Bounds without integrals for a quadratic-plus-quartic potential on the line

(a) A particle on the line has H = −d²/dx² + V with V = 9x⁴ + 4x² (ħ²/2m = 1). E₀ is its lowest energy. Enclose E₀ between the extremes of local energies.
(b) E₀ is its lowest energy among odd states. The rest is as in (a).

Bounds are rounded outwards (lower ones down, upper ones up). Gaps and percentages come from the rounded numbers as printed.

(a) The ground state has no node, so work among even states. By symmetry all formulas are written for x > 0.

The positive function φ = exp(−∫W dx) has the local energy U = Hφ/φ = V + W′ − W², and W(0) = 0 keeps it free of a kink. Barta's inequality gives E₀ ≥ inf U. If φ has finite energy, its energy is an average of U, so E₀ ≤ sup U too.

With W = ax, U = 9x⁴ + (4 − a²)x² + a, and inf U is largest near a = 2.71. For W = 5x/2,
  W′ = 5/2 and W² = 25x²/4
  U = 9x⁴ − 9x²/4 + 5/2
  U − 151/64 = 9x⁴ − 9x²/4 + 9/64 = 9(x² − 1/8)² ≥ 0
so E₀ ≥ 151/64 > 2.35.

With W = bx² + ax, U = (9 − b²)x⁴ − 2abx³ + (4 − a²)x² + 2bx + a, and inf U is largest near a = 2.66 and b = 0.814. For W = 9x²/10 + 53x/20,
  W′ = 9x/5 + 53/20 and W² = 81x⁴/100 + 477x³/100 + 2809x²/400
  U = 819x⁴/100 − 477x³/100 − 1209x²/400 + 9x/5 + 53/20
  U − 53/20 = x(x − 3/5)²(819x/100 + 5) + 29x³/500 + 291x²/10000 ≥ 0
so E₀ ≥ 53/20 = 2.65.

The same form can make sup U small instead. For W = 3x² + 2x,
  W′ = 6x + 2 and W² = 9x⁴ + 12x³ + 4x²
  U = −12x³ + 6x + 2
  11/3 − U = 12x³ − 6x + 5/3 = 12x(x − 2/5)² + (48/5)(x − 5/12)² + 2x/25 ≥ 0
so E₀ ≤ 11/3 < 3.67. Here φ = e^(−x³ − x²) decays.

So 2.65 ≤ E₀ ≤ 3.67, a gap of 36% of the zero-point energy. Numerically (uncertified) E₀ ≈ 2.848. On the same scale the lower bounds 2.35 and 2.65 miss it by 17% and 7.0%, and the upper by 29%.

(b) Writing ψ = xf(|x|) makes f a radial function in 3 dimensions, with ∇²f = f″ + 2f′/x and weight x². Below, x stands for |x|.

The positive function φ = exp(−∫W dx) has the local energy U = Hφ/φ = V + div W − W², where div W = W′ + 2W/x.

With W = bx² + ax, U = (9 − b²)x⁴ − 2abx³ + (4 − a²)x² + 4bx + 3a, and inf U is largest near a = 3.05 and b = 0.892. For W = 5x²/6 + 37x/12,
  div W = 10x/3 + 37/4 and W² = 25x⁴/36 + 185x³/36 + 1369x²/144
  U = 299x⁴/36 − 185x³/36 − 793x²/144 + 10x/3 + 37/4
  U − 9251/1024 = (x − 3/4)²(299x²/36 + 527x/72 + 47/192) + (5/9)(x − 3/8)² ≥ 0
so E₀ ≥ 9251/1024 > 9.03.

The same form can make sup U small instead. For W = 3x² + 2x,
  div W = 12x + 6 and W² = 9x⁴ + 12x³ + 4x²
  U = −12x³ + 12x + 6
  85/8 − U = 12x³ − 12x + 37/8 = 12x(x − 3/5)² + (72/5)(x − 17/30)² + 1/1000 ≥ 0
so E₀ ≤ 85/8 < 10.63. Here φ = e^(−x³ − x²) decays.

With W = kx² + bx + a, U = (9 − k²)x⁴ − 2bkx³ + (−2ak − b² + 4)x² + (4k − 2ab)x + 3b − a² + 2a/x, and inf U is largest near a = 0.189, b = 2.21 and k = 1.79. For W = 7x²/4 + 9x/4 + 7/40,
  div W = 7x + 27/4 + 7/(20x) and W² = 49x⁴/16 + 63x³/8 + 227x²/40 + 63x/80 + 49/1600
  U = 95x⁴/16 − 63x³/8 − 67x²/40 + 497x/80 + 10751/1600 + 7/(20x)
  x(U − 471/50) = 95x⁵/16 − 63x⁴/8 − 67x³/40 + 497x²/80 − 4321x/1600 + 7/20 = (x − 3/10)²[(x − 4/5)²(95x/16 + 67/16) + (x − 607/640)² + 7359/409600] + (1/8)(x − 9/20)² + 67x/32000 + 73/80000 ≥ 0
so E₀ ≥ 471/50 = 9.42.

So 9.42 ≤ E₀ ≤ 10.63, a gap of 13% of the height above the bottom of the well. Numerically (uncertified) E₀ ≈ 9.544. On the same scale the lower bounds 9.03 and 9.42 miss it by 5.4% and 1.3%, and the upper by 11%.